Ising model on the star lattice, with J₁, J₂ and J₄

The infinite star lattice has sites (0,−5), (−5,0), (5,0), (3,1), (1,3), (0,5), repeated with periods (4,4) and (−4,8), with metric R² = x² + xy + y². Each site has a spin σ = ±1, and H = Σ J σᵢσⱼ, counting each pair once, with couplings labelled by symmetry class.

class | R² | example | pairs per site
1 | 3 | (5,0) to (3,1) | 1
2 | 4 | (3,1) to (1,3) | 1/2
4 | 25 | (5,0) to (0,5) | 1

Bound the ground-state energy per site, E₀, for (J₁, J₂, J₄) = (4, 1, −1), (3, −3, 1), (3, −1, 1) and (6, 3, −1).

With spatial averages C = ⟨σᵢσⱼ⟩, the energy per site is E = J₁C₁ + (1/2)J₂C₂ + J₄C₄. An inequality that holds in every state of a small cluster can be averaged over all the cluster's symmetry images. That makes it a linear constraint on these moments in any configuration, periodic or not. Below, a, b, c, … are the values on a cluster's sites, in order, and brackets give the classes of their pairs. Each step adds a constraint that the last optimum violates, and minimizes E again. The steps were picked from a wider search, with the final certificate known.

For (4, 1, −1), E = 4C₁ + (1/2)C₂ − C₄. Term by term, E ≥ −11/2 at the moments (C₁, C₂, C₄) = (−1, −1, 1).
On the equilateral triangle a (4,−1), b (5,0), c (3,1) [all pairs in class 1], ⟨(a+b+c)²⟩ = 3 + 6C₁ ≥ 1, as the sum is odd, so L₁ = 1 + 3C₁ ≥ 0. It was −2 at the last optimum; now linear programming gives E ≥ −17/6 at (−1/3, −1, 1).
On the 4-site cluster a (5,0), b (0,5), c (1,3), d (3,1) [bc, da in class 1; cd in 2; ab in 4], one of a = b, b ≠ c, c ≠ d, d ≠ a must fail. Their failure rates obey (1 − C₄)/2 + 2(1 + C₁)/2 + (1 + C₂)/2 ≥ 1, or L₂ = 2 + 2C₁ + C₂ − C₄ ≥ 0. It was −2/3; now E ≥ −5/2 at (−1/3, −1/3, 1).
The certificate is E + 5/2 = L₁ + (1/2)L₂ + (1/2)(1 − C₄), in which no term is negative. From above, a search of periodic cells suggests σ = −1 only where x + y ≡ 0, 3, 5 mod 8 (12-site cell). Per cell 8 of 12, 4 of 6 and 0 of 12 pairs are antiparallel, which matches the optimum, so E₀ = −5/2.
Relative to the ordering energy (a uniformly random configuration’s energy minus this one’s), 5/2, the gap went 120%, 13%, 0, and dropping one constraint reopens it to 80% (L₁) or 13% (L₂). The simpler choice of σ = −1 only where 2x + y ≡ 1, 2 mod 6 (6-site cell) has moments (−1/3, −1, 1/3), so the certificate's nonzero term is 1 − C₄ = 2/3, and it lies (1/2)·(2/3) = 1/3 above the lower bound.

For (3, −3, 1), E = 3C₁ − (3/2)C₂ + C₄. With L₁ and L₂, E ≥ −7/2 at (−1/3, 1, −1).
On a (1,3), b (3,1), c (5,0), d (0,5) [bc, da in 1; ab in 2; cd in 4], one of a = b, b ≠ c, c ≠ d, d ≠ a must fail. Their failure rates obey (1 − C₂)/2 + 2(1 + C₁)/2 + (1 + C₄)/2 ≥ 1, or L₃ = 2 + 2C₁ − C₂ + C₄ ≥ 0. It was −2/3; now E ≥ −17/6 at (−1/3, 1, −1/3).
The certificate is E + 17/6 = (1/3)L₁ + L₃ + (1/2)(1 − C₂). Take σ = −1 only where x + y ≡ 0 mod 2 (6-site cell). Per cell 4 of 6, 0 of 3 and 4 of 6 pairs are antiparallel, which matches the optimum, so E₀ = −17/6.
Relative to the ordering energy, 17/6, the gap went 24%, 0, and dropping one constraint reopens it to 24% (L₁) or 24% (L₃). For general couplings the multipliers are (J₁ − 2J₄)/3 on L₁, J₄ on L₃ and (−J₂ − 2J₄)/2 on (1 − C₂). Varying J₄ alone, the proof holds for 0 ≤ J₄ ≤ 3/2. Below 0 the structure is beaten by σ = −1 only where x ≡ 0, 5, 7 mod 12 (18-site cell), with moments (−1/3, 1, 1). Above 3/2 it is beaten by σ = −1 only where x − y ≡ 1, 2, 3 mod 8 (12-site cell), with moments (−1/3, 1/3, −1).

For (3, −1, 1), E = 3C₁ − (1/2)C₂ + C₄. With L₁ to L₃, E ≥ −13/6 at (−1/3, 1/3, −1).
The certificate is E + 13/6 = (2/3)L₁ + (1/2)L₃ + (1/2)(1 + C₄). Take σ = −1 only where x − y ≡ 1, 2, 3 mod 8 (12-site cell). Per cell 8 of 12, 2 of 6 and 12 of 12 pairs are antiparallel, which matches the optimum, so E₀ = −13/6.
Relative to the ordering energy, 13/6, dropping one constraint reopens the gap to 62% (L₁) or 15% (L₃). For general couplings the multipliers are (J₁ + J₂)/3 on L₁, −J₂/2 on L₃ and (J₂ + 2J₄)/2 on (1 + C₄). Varying J₂ alone, the proof holds for −2 ≤ J₂ ≤ 0. Below −2 the structure is beaten by σ = −1 only where x + y ≡ 0 mod 2 (6-site cell), with moments (−1/3, 1, −1/3). Above 0 it is beaten by σ = −1 only at (3,−4), (−1,−3), (4,−1), (5,0), (−4,1), (1,3), (−3,4), (7,5), (0,7), with periods (12,0), (0,12) (18-site cell), with moments (−1/3, −1, −1).

For (6, 3, −1), E = 6C₁ + (3/2)C₂ − C₄. With L₁ to L₃, E ≥ −23/6 at (−1/3, −1, 1/3).
The certificate is E + 23/6 = (4/3)L₁ + L₂ + (1/2)(1 + C₂). Take σ = −1 only where 2x + y ≡ 1, 2 mod 6 (6-site cell). Per cell 4 of 6, 3 of 3 and 2 of 6 pairs are antiparallel, which matches the optimum, so E₀ = −23/6.
Relative to the ordering energy, 23/6, dropping one constraint reopens the gap to 70% (L₁) or 17% (L₂). As C₄ = 1/3 + (2/3)L₁ − L₂ + (1 + C₂), any configuration within ε of E₀ has 1/3 − ε ≤ C₄ ≤ 1/3 + 2ε.

The searches whose results were kept took 0.2 s.